Eight neutrons in the 0j15/2 shell with an attraction in J = 6 pairs alone: bounds on the lowest I = 3 level

Eight neutrons occupy one j = 15/2 orbit, a finite basis of 16 states. In MeV,
H = −n₆,
where n_J counts the pairs of angular momentum J = 0, 2, …, 14. The lowest level thus has as many J = 6 pairs as its quantum numbers permit. Bound E, the lowest of the 13 levels with total spin I = 3.

Bounds are rounded outwards (lower ones down, upper ones up), and the certificate's collected terms down. Gaps and percentages come from the printed numbers.

⟨H⟩ depends only on the mean n_J ≥ 0, so minimizing it under any conditions that every state obeys bounds E from below. There are 8·7/2 = 28 pairs, so E ≥ 28·(−1) = −28. Written as a sum over pairs, I² fixes X = 6 n₂ + 20 n₄ + 42 n₆ + 72 n₈ + 110 n₁₀ + 156 n₁₂ + 210 n₁₄ at I(I + 1) + 8·6·j(j + 1) = 12 + 3060 = 3072. These sum rules give −16.72, at n₆ = 117/7 and n₁₄ = 79/7.

The square of the rank-k multipole operator (k = 2, …, 15) can't be negative. Recoupled into pairs, it is G_k = 8 + 2 Σ R_k(J) n_J ≥ 0, with R_k(J) = −16{15/2 15/2 J; 15/2 15/2 k} (a 6j symbol). With v particles unpaired (the seniority), the quasi-spin Casimir gives n₀ = (8 − v)(10 − v)/32. The levels divide into 2 with v = 4, 7 with v = 6 and 4 with v = 8, so n₀ ≤ 3/4.

Of these 15 inequalities the minimum violates five. Each step imposes the violated one that raises the bound most. Only the closest runners-up are named, and bounds come from the unrounded minima.
1. G₇ ≈ 8 − 2 n₀ + 0.0706 n₂ + 0.7365 n₄ − 0.6279 n₆ + 0.0953 n₈ + 0.3192 n₁₀ − 0.4519 n₁₂ − 0.3395 n₁₄ is −6.33 there. Imposing G₇ ≥ 0 gives E ≥ −12.18, at n₆ ≈ 12.18, n₁₀ ≈ 7.62 and n₁₄ ≈ 8.20. In its place, G₄ (which was −17) would give −12.24, G₁₃ (which was −4.6) would give −12.77 and G₁₄ (which was −2.3) would give −15.68.
2. G₄ = 8 + (529074 n₀ + 297882 n₂ − 57214 n₄ − 233478 n₆ − 82278 n₈ + 179010 n₁₀ + 85722 n₁₂ − 248430 n₁₄)/264537 is −5.3 there. Imposing G₄ ≥ 0 gives E ≥ −10.80, at n₆ ≈ 10.794, n₁₀ ≈ 7.716, n₁₂ ≈ 4.130 and n₁₄ ≈ 5.360. In its place, G₁₃ (which was −1.9) would give −11.85, G₁₀ (which was −4.2) would give −11.90 and G₆ (which was −0.52) would give −12.00.
3. G₁₀ = 8 + (1560090 n₀ − 747270 n₂ + 527850 n₄ − 449190 n₆ + 474810 n₈ − 515014 n₁₀ − 244902 n₁₂ − 12054 n₁₄)/780045 is −4.69 there. Imposing G₁₀ ≥ 0 gives E ≥ −9.33, at n₀ ≈ 1.27, n₄ ≈ 0.729, n₆ ≈ 9.33, n₁₀ ≈ 8.37 and n₁₄ ≈ 8.31. In its place, G₁₃ (which was −0.91) would give −10.29.
4. G₁₃ ≈ 8 − 2 n₀ + 0.4471 n₂ + 0.474 n₄ − 0.7567 n₆ − 0.5047 n₈ − 0.0927 n₁₀ − 0.0054 n₁₂ − 0.0001 n₁₄ is −2.0 there. Imposing G₁₃ ≥ 0 gives E ≥ −9.15, at n₀ ≈ 0.667, n₄ ≈ 1.73, n₆ ≈ 9.15, n₁₀ ≈ 5.84, n₁₂ ≈ 4.06 and n₁₄ ≈ 6.56. In its place, n₀ ≤ 3/4 would give −9.18.
Now all 15 hold. For a certificate, subtract the conditions with rounded multipliers, collect terms, and give all 28 pairs the lowest coefficient:
H ≥ H − 0.2753 G₇ − 0.2772 G₄ − 0.3341 G₁₀ − 0.08971 G₁₃ − 0.004055 (X − 3072)
≥ 4.6464 − 0.4926 n₀ − 0.0760 n₂ − 0.4926 n₄ − 0.4926 n₆ − 0.3901 n₈ − 0.4927 n₁₀ − 0.4927 n₁₂ − 0.4926 n₁₄
≥ 4.6464 − 28·0.4927 ≥ −9.15.
Leaving out one group at a time, the linear program falls to −11.85 without the even-rank G_k and to −11.15 without the odd-rank G_k, and can spare seniority.

Trial states in this sector bound E from above. One of greatest G₂, with n_J ≈ 0.25, 2.47, 2.82, 3.23, 4.36, 3.27, 4.50, 7.09, gives E ≤ −3.23. The best I = 3 vector in 499 determinants (0.3 s), with n_J ≈ 0.25, 0.77, 2.73, 4.75, 3.53, 4.54, 6.29, 5.13, gives E ≤ −4.75. The best vector's excess of 4.40 MeV over −9.15 comes from the certificate's terms (multiplier times value in the unrounded state), led by 0.3341·3.97 for G₁₀ (30%), 0.2772·3.77 for G₄ (24%), 0.2753·3.78 for G₇ (24%), 0.1026·3.53 for n₈ (8%) and 0.4167·0.766 for n₂ (7%).

For O of the form a†a†a† (T1) or a†a†a (T2), the three-body terms of O†O + OO† ≥ 0 cancel, which leaves 40 matrix conditions on the n_J, of size ≤ 8. Step 4 violates 29, above all T2 at rank 7/2. That one implies 73 n₀ + 4 n₂ + 76 n₄ − 39 n₆ + 97 n₈ + 3 n₁₀ − n₁₂ − 25 n₁₄ ≥ 0, where step 4 has −327, and this cut alone gives −8.27. With all 40, a minimum (uncertified) has n_J ≈ 0.13, 1.06, 1.81, 6.54, 2.81, 4.20, 5.78, 5.66.
conditions | E ≥ | gap | time
sum rules | −16.72 | 696% | <1 ms
linear program | −9.15 | 256% | 3 ms
+ T1 | −7.95 | 186% | 30 ms
+ T2 | −6.54 | 104% | 70 ms
Gaps to the upper bound are shares of the 1.72 MeV of binding below −3.03, the mean energy of all states. So −6.54 ≤ E ≤ −4.75 MeV, with the lower bound from the T2 row, whose own certificate isn't printed.

Adding ⟨H⟩ ≤ −4.75 and extremizing each n_J encloses its mean in the true lowest state.
J | linear program | + T1, T2
0 | 0.00 to 0.75 | 0.00 to 0.75
2 | 0.00 to 5.18 | 0.26 to 3.41
4 | 0.00 to 6.52 | 0.71 to 4.36
6 | 4.75 to 9.15 | 4.75 to 6.54
8 | 0.00 to 9.50 | 1.54 to 6.52
10 | 0.00 to 12.58 | 2.29 to 9.14
12 | 0.00 to 14.01 | 2.42 to 10.45
14 | 1.10 to 10.18 | 2.74 to 7.78
An average state has n₆ = 91/30, so the lowest one has at least 1.5 times as many J = 6 pairs.